Bounds on the spin states of a dimer of σ-bonded four-orbital ions with six electrons

The cluster has eight orbitals and six electrons, with model parameters in eV:
- ions A and B: orbitals σ, a, b and c at ε = 0; U = 2.5, J = 0.5
Each atom has Σ εᵢnᵢ + U Σ nᵢ↑nᵢ↓, plus Kanamori's (U − 5J/2)nᵢnⱼ − 2J Sᵢ·Sⱼ + J(c†ᵢ↑c†ᵢ↓cⱼ↓cⱼ↑ + h.c.) for each pair of its orbitals. The hopping −t Σσ (c†ᵢσ cⱼσ + h.c.) has t = 0.2 for A(σ)–B(σ).

E(S) is this finite model's lowest energy with total spin S, measured from 6 eV, the rounded minimum without hopping. Which spin is lowest, and how much of the Hilbert space does a proof need?

Bounds are rounded outwards (lower ones down, upper ones up, after a tiny safety margin that can shift even round values). Unless stated otherwise, differences and percentages come from the printed numbers, and those marked ≤ are rounded up.

Write n(s) for an atom with n electrons and spin s. The atomic multiplets used below are
- A and B: 2(1) at 1; 2(0) at 2; 3(3/2) at 3; 3(1/2) at 4.5; 4(2) at 6; 4(1) at 8 and 9; 4(0) at 9 and 10

Sort the states of spin S into classes by the multiplet on each atom, merging classes that differ by a symmetry of the bond pattern. If a state's parts have lengths xₖ, then ⟨H⟩ ≥ Σ fₖxₖ² − 2Σ τₖₗxₖxₗ, where fₖ is class k's atomic energy and τₖₗ, for l < k, is the norm of the hopping between two classes. So this comparison matrix's lowest eigenvalue bounds E(S) from below. H also conserves the parity of the electron count in each of {A(σ), B(σ)}, A(a), A(b), A(c), B(a), B(b) and B(c), so each parity sector can have its own matrix, and E(S) is at least the least of their bounds. Numerically a lowest state lies in (even, even, odd, odd, odd, even, odd) for S = 0 and (odd, odd, odd, odd, odd, even, odd) for S = 3. There the matrix has six classes for S = 0 and two classes for S = 3.

class | A B | f | τ to earlier rows, S = 0 | τ to earlier rows, S = 3 | x² at the bound, S = 3 | true weight
1 | 3(3/2) 3(3/2) | 0 | – | – | 0.964 | 0.964
2 | 4(2) 2(1) | 1 | no such state | 0.200 to 1 | 0.036 | 0.036
3 | 3(1/2) 3(1/2) | 3 | – | no such state | – | –
4 | 4(1) 2(1) | 3 | 0.231 to 1, 0.163 to 3 | no such state | – | –
5 | 4(1) 2(1) | 4 | 0.231 to 1, 0.163 to 3 | no such state | – | –
6 | 4(0) 2(0) | 5 | 0.283 to 3 | no such state | – | –
7 | 4(0) 2(0) | 6 | 0.283 to 3 | no such state | – | –

With their entries unrounded, the matrices' lowest eigenvalues are at least −0.03099 and −0.03852. Next, keep all states below a cut in f. Alone they give an upper bound. Keeping their coupling to the rest, whose own block is replaced by floors from its comparison matrix, gives a lower bound. For S = 3 the cuts keep 16, 28 and 28 of 28 states. The last row is a verified diagonalization, and the others took 22 s in all.

method | E(0) | E(1) | E(2) | E(3)
classes by charge alone | ≥ −0.0526 | ≥ −0.1416 | ≥ −0.1416 | ≥ −0.0386
classes by multiplet | ≥ −0.0313 | ≥ −0.0334 | ≥ −0.0364 | ≥ −0.0386
classes by multiplet and parity | ≥ −0.0310 | ≥ −0.0260 | ≥ −0.0267 | ≥ −0.0386
cut at 1 eV | [−0.0310, 0.0001] | [−0.0260, 0.0001] | [−0.0267, 0.0001] | [−0.0386, 0.0001]
cut at 3 eV | [−0.0310, 0.0001] | [−0.0260, −0.0067] | [−0.0263, −0.0198] | [−0.0386, −0.0385]
cut at 6 eV | [−0.0310, −0.0309] | [−0.0260, −0.0259] | [−0.0263, −0.0262] | [−0.0386, −0.0385]
all states | [−0.03099, −0.03098] | [−0.02600, −0.02599] | [−0.02621, −0.02620] | [−0.03852, −0.03851]

For S = 3 the multiplet bound in the sector shown is tight to 10⁻⁶ eV before rounding. The ground state is a septet, and the singlet is 7.52 to 7.54 meV higher. Given its upper bound, the rows down to classes by multiplet already exclude the other spins shown.

With every hopping scaled, the bound by multiplet and parity and a numerical eigenvector give these brackets.

factor | E(0) | E(1) | E(2) | E(3) | width/|E(3)|
0.25 | [−0.00195, −0.00194] | [−0.00163, −0.00162] | [−0.00167, −0.00166] | [−0.00250, −0.00249] | –
0.5 | [−0.00777, −0.00776] | [−0.00649, −0.00648] | [−0.00667, −0.00663] | [−0.00991, −0.00990] | ≤0.11%
1.5 | [−0.06938, −0.06935] | [−0.05870, −0.05863] | [−0.0600, −0.0577] | [−0.08310, −0.08309] | ≤0.02%
2 | [−0.12252, −0.12242] | [−0.10487, −0.10455] | [−0.1065, −0.0999] | [−0.14032, −0.14031] | ≤0.01%